Extinction rate of a population with double branching, drift and death by isolation

Each site of an infinite chain is empty (0) or holds a particle (1). Strings of adjacent sites change as follows:
1 → 0 at rate 1
010 → 111 at rate 0.75
01 → 10 at rate 0.5
010 → 000 at rate 2
Bound the gap α above the empty state: the supremum of the rates at which the mean particle number decays exponentially from every finite start.

Bounds are rounded outwards (lower ones down, upper ones up). Percentages come from the printed bounds.

Let [w] count the occurrences of a pattern w, with * for any site, and let a prime denote the expected rate of change. Empty sites can be eliminated, as in [10] = [1] − [11]. Then
[1]′ = −1.5[1] + [11] − 0.5[111]
[11]′ = 1.5[1] − 5.5[11] + 2[1*1] − 0.75[1*11] − 0.75[11*1] + 1.5[1111]
[1*1]′ = 0.75[1] − [11] − 7[1*1] + 4.75[111] + 2[1**1] + 0.75[1*11] + 1.75[11*1] − 4[1111] − 0.75[1**11] + 0.75[1*111] − 0.75[11**1] + 0.75[111*1]
[111]′ = 0.75[1] − 1.5[11] + 1.5[1*1] − 4.25[111] + 0.5[11*1] − 1.5[11*11] + 1.5[11111]

Lower bounds. These equations need not close. It is enough to find a combination F, at least a multiple of the particle number, with F′ ≤ −γF in every finite configuration; then α ≥ γ.
- F = [1] has F′ = −1.5[1] + [11] − 0.5[111]. On the configurations 1, 11, 101, 111, 1001, 1011, 1101, 1111, −F′/F is 1.50, 1.00, 1.50, 1.00, 1.50, 1.17, 1.17, 1.00. In general −F′ − F = 0.5[010] ≥ 0, so α ≥ 1.
- F = 8[1] + [11] has F′ = −10.5[1] + 2.5[11] + 2[1*1] − 4[111] − 0.75[1*11] − 0.75[11*1] + 1.5[1111]. On the configurations 1, 11, 101, 111, 1001, 1011, 1101, 1111, −F′/F is 1.31, 1.09, 1.19, 1.10, 1.31, 1.11, 1.11, 1.10. In general −F′ − 1.05F = 0.075[1] + 0.5[001] + 0.025[010] + 0.475[111] + 0.75[0010] + 0.75[0100] ≥ 0, so α ≥ 1.05.
- F = 20[1] + 4[11] + [1*1] − [111] = 20[1] + 4[11] + [101] has F′ = −24[1] − 1.5[11] − 0.5[1*1] − [111] + 2[1**1] − 2.25[1*11] − 1.75[11*1] + 2[1111] − 0.75[1**11] + 0.75[1*111] − 0.75[11**1] + 1.5[11*11] + 0.75[111*1] − 1.5[11111]. On the configurations 1, 11, 101, 111, 1001, 1011, 1101, 1111, −F′/F is 1.20, 1.13, 1.18, 1.13, 1.15, 1.14, 1.13, 1.13. In general −F′ − 1.1F = 0.5[11] + 0.1[111] + 0.5[0001] + 0.1[0011] + [0101] + 0.4[1010] + 0.75[00010] + 0.75[01000] ≥ 0, so α ≥ 1.1.

Upper bounds. Ending the process once its particles span more than 3 sites only speeds the decay. The shapes 1, 11, 101, 111 then have the generator G = [[−3.75,0,0,0.75], [2,−2.5,0.5,0], [6,0.5,−8.5,0], [0,2,1,−3.5]]. The vector f = (2, 5, 2, 6) has −Gf = (3, 7.5, 2.5, 9) ≤ 1.50f, so α ≤ 1.50. Widths 2, 4, 6, 9, 12 with f optimized give 2.50, 1.27, 1.161, 1.1437, 1.14286 (the last in 5 s).

An F with F′ ≥ −γF likewise gives α ≤ γ. Linear programs over the patterns up to each length, verified in integers, give:
length | α ≥ | α ≤ | seconds
1 | 1.00 | 1.50 | 0.2
2 | 1.059 | 1.178 | 0.2
3 | 1.113 | 1.1439 | 0.2
4 | 1.130 | 1.14302 | 0.3
5 | 1.1383 | 1.14286 | 0.4
6 | 1.1412 | 1.14283 | 0.8
8 | 1.14260 | 1.14283 | 15

So 1.14260 ≤ α ≤ 1.14283, a width of 0.020% of the upper bound. Counts of single sites reach 88% of the upper bound.